The order of the low levels of Li₂H⁵⁺ (line with spacings R and 2R, R = 1 bohr)

Two electrons move in the continuum around fixed nuclei: H, Li(1) and Li(2) lie on a line in that order, with spacings R and 2R, where R = 1. In atomic units Ĥ = h₁ + h₂ + 1/r₁₂, with h = −∇²/2 − 1/r_H − 3/r_Li(1) − 3/r_Li(2). Energies omit the nuclear repulsion, 3/1 + 9/2 + 3/3 = 8.5. The point group is C∞v, of whose rotations about the z axis only multiples of 45° are used to sort the states. Levels are numbered 1¹Σ⁺, 2¹Σ⁺, … in each sector. How much of their order can be proved?

Bounds are rounded outwards (lower ones down, upper ones up). Gaps come from the printed numbers.

The states of h below −1.27 are counted by the eigenvalues above 1 of its Birman–Schwinger kernel. Expanding that in 1950 Sturmians, with a bound on the rest, shows that eigenvalue number 26 is at most 0.974, so there are only 25: 9×σ + 5×π + 2×δ + φ. Gaussian orbitals |i⟩ approximate those, and 4×σ + 2×π more allow for correlation. Bounds on their residuals prove h ≥ Σ eᵢ|i⟩⟨i| − 1.27(1 − P), where P projects on all 33. These are the main ones used below, with their radius about the centre of charge, their mean inverse distance from each kind of centre (which shows where they sit) and their e:

orbital | √⟨r²⟩ | ⟨1/r_H⟩ | ⟨1/r_Li(1)⟩ | ⟨1/r_Li(2)⟩ | e
1σ | 0.926 | 1.00 | 2.96 | 0.53 | −7.011
2σ | 1.36 | 0.36 | 0.57 | 2.95 | −6.342
3σ | 1.50 | 1.15 | 0.97 | 0.67 | −3.569
1π | 1.51 | 0.59 | 0.84 | 0.58 | −3.200
4σ | 1.8 | 0.83 | 1.05 | 0.59 | −3.063

Without repulsion a configuration has its bare energy, the sum of its e. A state with an electron outside P is only known to lie above −7.011 − 1.27 = −8.281, a ceiling on every bound from these orbitals. Bazley's projection restores part of the repulsion: by Cauchy–Schwarz, 1/r₁₂ is at least the operator that is (Q r₁₂ Q)⁻¹ on a set Q of configurations and 0 elsewhere, so that replacement lowers every level. Here Q holds all 1089 products, and the true Ĥ in the same space gives upper bounds (32 s). Each gap is relative to the level's distance below the one-electron ion at −7.009.

level | leading configuration (uncertified) | its bare energy | lower | upper | gap
1¹Σ⁺ | 1σ 2σ 85% | −7.011 − 6.342 = −13.353 | −12.888 | −12.876 | 0.20%
1³Σ⁺ | 1σ 2σ over 99% | −7.011 − 6.342 = −13.353 | −12.849 | −12.843 | 0.10%
2¹Σ⁺ | (1σ)² 83% | −7.011 − 7.011 = −14.022 | −12.376 | −12.219 | 3.0%
3¹Σ⁺ | (2σ)² 95% | −6.342 − 6.342 = −12.684 | −11.134 | −10.981 | 3.9%
2³Σ⁺ | 1σ 3σ 96% | −7.011 − 3.569 = −10.580 | −9.813 | −9.785 | 1.0%
4¹Σ⁺ | 1σ 3σ 93% | −7.011 − 3.569 = −10.580 | −9.703 | −9.631 | 2.7%
1³Π | 1σ 1π 92% | −7.011 − 3.200 = −10.211 | −9.547 | −9.529 | 0.71%
1¹Π | 1σ 1π 86% | −7.011 − 3.200 = −10.211 | −9.501 | −9.471 | 1.2%
3³Σ⁺ | 2σ 3σ 48% | −6.342 − 3.569 = −9.911 | −9.440 | −9.426 | 0.58%
5¹Σ⁺ | 2σ 3σ 71% | −6.342 − 3.569 = −9.911 | −9.395 | −9.372 | 0.97%
4³Σ⁺ | 1σ 4σ 51% | −7.011 − 3.063 = −10.074 | −9.379 | −9.363 | 0.68%

The same calculation puts every other level at −9.260 or above, so exactly 5·1 + 1·2 + 4·3 + 1·6 = 25 states lie lower, counting each level's spin and spatial degeneracy. The proved order is 1¹Σ⁺ < 1³Σ⁺ < 2¹Σ⁺ < 3¹Σ⁺ < 2³Σ⁺ < 4¹Σ⁺ < 1³Π < 1¹Π < 3³Σ⁺ < {5¹Σ⁺, 4³Σ⁺}, with overlapping enclosures in braces. Repulsion puts 1³Σ⁺ below 2¹Σ⁺, although 1σ 2σ starts 0.669 above (1σ)².

Separate Temple–Lehmann bounds with correlated Gaussians narrow 1¹Σ⁺ to [−12.877015, −12.876977], 1³Σ⁺ to [−12.8440692, −12.8440555], 2¹Σ⁺ to [−12.232642, −12.232564], 3¹Σ⁺ to [−10.99424, −10.99410] and 1³Π to [−9.53392, −9.53186].

Where one configuration makes up at least half of both a triplet and a singlet of the same symmetry, the best of these enclosures test Hund's rule. The means are those of the pure configuration in each spin:

configuration | levels | ⟨r₁₂⟩ | ⟨1/r₁₂⟩ | singlet − triplet | lower level
1σ 2σ | 1³Σ⁺, 1¹Σ⁺ | 2.07, 1.98 | 0.511, 0.604 | [−0.0329595, −0.0329078] | singlet
1σ 3σ | 2³Σ⁺, 4¹Σ⁺ | 1.43, 1.28 | 0.830, 1.03 | [0.082, 0.182] | triplet
1σ 1π | 1³Π, 1¹Π | 1.61, 1.51 | 0.742, 0.869 | [0.03086, 0.06292] | triplet